Do the charges −1, −0.95 and 1.05 bind at masses 1, 0.9 and 1?

In the 3D continuum (ħ = 1), three particles with masses 1, 0.9 and 1 and charges −1, −0.95 and 1.05 have
H = p₁²/2 + 5p₂²/9 + p₃²/2 + 0.95/r₁₂ − 1.05/r₁₃ − 0.9975/r₂₃.
E is the bottom of the spectrum at zero total momentum, with no exchange symmetry imposed.

Final and intermediate bounds are rounded outwards (lower ones down, upper ones up), with their coefficients rounded in the safe direction. Percentages come from the printed numbers.

1. The threshold. The atom 13 has reduced mass 1/2 and energy −0.275625 and the atom 23 has reduced mass 9/19 and energy −0.235659375, so binding means E < −0.275625. Far away, particle 2 feels −0.0475/r, which guarantees some binding but not how much.

2. One exponential. Any state's mean energy bounds E from above. Put r₁₂ = x + y, r₁₃ = x + z, r₂₃ = y + z, with volume r₁₂r₁₃r₂₃ dx dy dz. For the weight exp(−αx − βy − γz), let Π = αβγ. In units of 1/Π³, the overlap (the integral of 1) is 2(α + β + γ)(αβ + αγ + βγ) − 4Π, and the integral of 1/r₁₂ is 2α²β² + (α + β + γ)Π. By parts, ψ = e^(−F) has ⟨p²⟩ = ⟨∇²F⟩/2. Between two exponentials with exponents a, b and a′, b′ at a particle, its p² gives (a + b)(a′ + b′) − (ab′ + a′b)(1 − cos θ), with θ the angle there, and the integral of 1 − cos θ₁ is 4α²(β + γ). Take ψ = exp(−11r₁₃/2 − r₂₃/2).
ψ² has (α, β, γ) = (11, 1, 12), Π = 132 and overlap 2·24·155 − 4·132 = 6912. 1/r₁₂ gives 2·11² + 3168 = 3410, 1/r₁₃ gives 2·132² + 3168 = 38016 and 1/r₂₃ gives 2·12² + 3168 = 3456.
Then p₁² gives (11/2)·38016 = 209088, p₂² gives (1/2)·3456 = 1728 and p₃² gives (11/2)·38016 + (1/2)·3456 = 210816. The kinetic energy is (1/2)·209088 + (5/9)·1728 + (1/2)·210816 = 210912 and the net attraction is −0.95·3410 + 1.05·38016 + 0.9975·3456 = 40124.66.
Multiplying the exponents by λ gives ⟨H⟩ ≤ 30.5139λ² − 5.80507λ. At λ ≈ 0.09512, E ≤ −5.80507²/(4·30.5139) ≤ −0.27609. That is 0.17% below −0.275625.

3. Two exponentials. Take ψ = φ + χ, with φ = exp(r₁₂ − 5r₁₃ − 10r₂₃) and χ = exp(−10r₁₃ − 2r₂₃).
φ² has (α, β, γ) = (8, 18, 30), Π = 4320 and overlap 2·56·924 − 4·4320 = 86208. 1/r₁₂ gives 2·144² + 241920 = 283392, 1/r₁₃ gives 2·240² + 241920 = 357120 and 1/r₂₃ gives 2·540² + 241920 = 825120.
Then p₁² gives −283392 + 5·357120 = 1502208, p₂² gives −283392 + 10·825120 = 7967808 and p₃² gives 5·357120 + 10·825120 = 10036800. The kinetic energy is (1/2)·1502208 + (5/9)·7967808 + (1/2)·10036800 = 10196064 and the net attraction is −0.95·283392 + 1.05·357120 + 0.9975·825120 = 928810.8.
φχ has (α, β, γ) = (14, 11, 27), Π = 4158 and overlap 2·52·829 − 4·4158 = 69584. 1/r₁₂ gives 2·154² + 216216 = 263648, 1/r₁₃ gives 2·378² + 216216 = 501984 and 1/r₂₃ gives 2·297² + 216216 = 392634. The three 1 − cos θ give 29792, 19844 and 72900.
Then p₁² gives 40·69584 + 10·29792 = 3081280, p₂² gives 18·69584 + 2·19844 = 1292200 and p₃² gives 180·69584 − 110·72900 = 4506120. The kinetic energy is (1/2)·3081280 + (5/9)·1292200 + (1/2)·4506120 = 40604300/9 and the net attraction is −0.95·263648 + 1.05·501984 + 0.9975·392634 = 668270.015.
χ² has (α, β, γ) = (20, 4, 24), Π = 1920 and overlap 2·48·656 − 4·1920 = 55296. 1/r₁₂ gives 2·80² + 92160 = 104960, 1/r₁₃ gives 2·480² + 92160 = 552960 and 1/r₂₃ gives 2·96² + 92160 = 110592.
Then p₁² gives 10·552960 = 5529600, p₂² gives 2·110592 = 221184 and p₃² gives 10·552960 + 2·110592 = 5750784. The kinetic energy is (1/2)·5529600 + (5/9)·221184 + (1/2)·5750784 = 5763072 and the net attraction is −0.95·104960 + 1.05·552960 + 0.9975·110592 = 591211.52.
Relative to φ², the other two have the weights 2·(80/77)³ ≈ 2.242992 and (9/4)³ = 729/64. The sums are about 872140 for the norm, 85960500 for the kinetic energy and 9162000 for the attraction.
Multiplying the exponents by λ gives ⟨H⟩ ≤ 98.5628λ² − 10.5051λ. At λ ≈ 0.05329, E ≤ −10.5051²/(4·98.5628) ≤ −0.27991.

Result: E ≤ −0.27991. The system is bound by at least 0.27991 − 0.275625 ≥ 0.00428, or about 1.6% of the atom's binding energy. A large basis gives −0.28403 (uncertified), so the proof finds about 51% of the binding.
Step 3's state has ⟨1/r₁₂⟩ ≤ 0.127, ⟨1/r₁₃⟩ ≈ 0.475 and ⟨1/r₂₃⟩ ≈ 0.181. So it stays below −0.275625 while the coefficient of 1/r₁₂ is under 0.95 + 0.00428/0.127 ≥ 0.983.

Second case. Three particles with masses 1, 0.9 and 1 and charges −1, −1.05 and 1.05 have
H = p₁²/2 + 5p₂²/9 + p₃²/2 + 1.05/r₁₂ − 1.05/r₁₃ − 1.1025/r₂₃.

1. The threshold. The atom 13 has reduced mass 1/2 and energy −0.275625 and the atom 23 has reduced mass 9/19 and energy −1750329/6080000, so binding means E < −1750329/6080000 ≈ −0.28788.

2. One exponential. Take ψ = exp(−r₁₃/2 − 13r₂₃/2).
ψ² has (α, β, γ) = (1, 13, 14), Π = 182 and overlap 2·28·209 − 4·182 = 10976. 1/r₁₂ gives 2·13² + 5096 = 5434, 1/r₁₃ gives 2·14² + 5096 = 5488 and 1/r₂₃ gives 2·182² + 5096 = 71344.
Then p₁² gives (1/2)·5488 = 2744, p₂² gives (13/2)·71344 = 463736 and p₃² gives (1/2)·5488 + (13/2)·71344 = 466480. The kinetic energy is (1/2)·2744 + (5/9)·463736 + (1/2)·466480 = 4430188/9 and the net attraction is −1.05·5434 + 1.05·5488 + 1.1025·71344 = 78713.46.
Multiplying the exponents by λ gives ⟨H⟩ ≤ 44.8473λ² − 7.17141λ. At λ ≈ 0.07995, E ≤ −7.17141²/(4·44.8473) ≤ −0.28669. That is 0.41% above −1750329/6080000.

3. Two exponentials. Take ψ = φ + 0.9χ, with φ = exp(−2r₁₃ − 7r₂₃) and χ = exp(−7r₁₃ − 2r₂₃).
φ² has (α, β, γ) = (4, 14, 18), Π = 1008 and overlap 2·36·380 − 4·1008 = 23328. 1/r₁₂ gives 2·56² + 36288 = 42560, 1/r₁₃ gives 2·72² + 36288 = 46656 and 1/r₂₃ gives 2·252² + 36288 = 163296.
Then p₁² gives 2·46656 = 93312, p₂² gives 7·163296 = 1143072 and p₃² gives 2·46656 + 7·163296 = 1236384. The kinetic energy is (1/2)·93312 + (5/9)·1143072 + (1/2)·1236384 = 1299888 and the net attraction is −1.05·42560 + 1.05·46656 + 1.1025·163296 = 184334.64.
φχ has (α, β, γ) = (9, 9, 18), Π = 1458 and overlap 2·36·405 − 4·1458 = 23328. 1/r₁₂ gives 2·81² + 52488 = 65610, 1/r₁₃ gives 2·162² + 52488 = 104976 and 1/r₂₃ gives 2·162² + 52488 = 104976. The three 1 − cos θ give 8748, 8748 and 23328.
Then p₁² gives 14·23328 = 326592, p₂² gives 14·23328 = 326592 and p₃² gives 81·23328 − 53·23328 = 653184. The kinetic energy is (1/2)·326592 + (5/9)·326592 + (1/2)·653184 = 671328 and the net attraction is −1.05·65610 + 1.05·104976 + 1.1025·104976 = 157070.34.
χ² has (α, β, γ) = (14, 4, 18), Π = 1008 and overlap 2·36·380 − 4·1008 = 23328. 1/r₁₂ gives 2·56² + 36288 = 42560, 1/r₁₃ gives 2·252² + 36288 = 163296 and 1/r₂₃ gives 2·72² + 36288 = 46656.
Then p₁² gives 7·163296 = 1143072, p₂² gives 2·46656 = 93312 and p₃² gives 7·163296 + 2·46656 = 1236384. The kinetic energy is (1/2)·1143072 + (5/9)·93312 + (1/2)·1236384 = 1241568 and the net attraction is −1.05·42560 + 1.05·163296 + 1.1025·46656 = 178211.04.
Relative to φ², the other two have the weights 1.8·(56/81)³ ≈ 0.5948145 and 0.81·1³ = 0.81. The sums are about 56099.51 for the norm, 2704874 for the kinetic energy and 422113.3 for the attraction.
Multiplying the exponents by λ gives ⟨H⟩ ≤ 48.2157λ² − 7.52436λ. At λ ≈ 0.07803, E ≤ −7.52436²/(4·48.2157) ≤ −0.29355.

Result: E ≤ −0.29355. The system is bound by at least 0.29355 − 1750329/6080000 ≥ 0.00566, or about 2.0% of the atom's binding energy, which step 2's state missed. A large basis gives −0.29966 (uncertified), so the proof finds about 48% of the binding.
Step 3's state has ⟨1/r₁₂⟩ ≤ 0.162, ⟨1/r₁₃⟩ ≈ 0.336 and ⟨1/r₂₃⟩ ≈ 0.367. So it stays below −1750329/6080000 while the coefficient of 1/r₁₂ is under 1.05 + 0.00566/0.162 ≥ 1.084.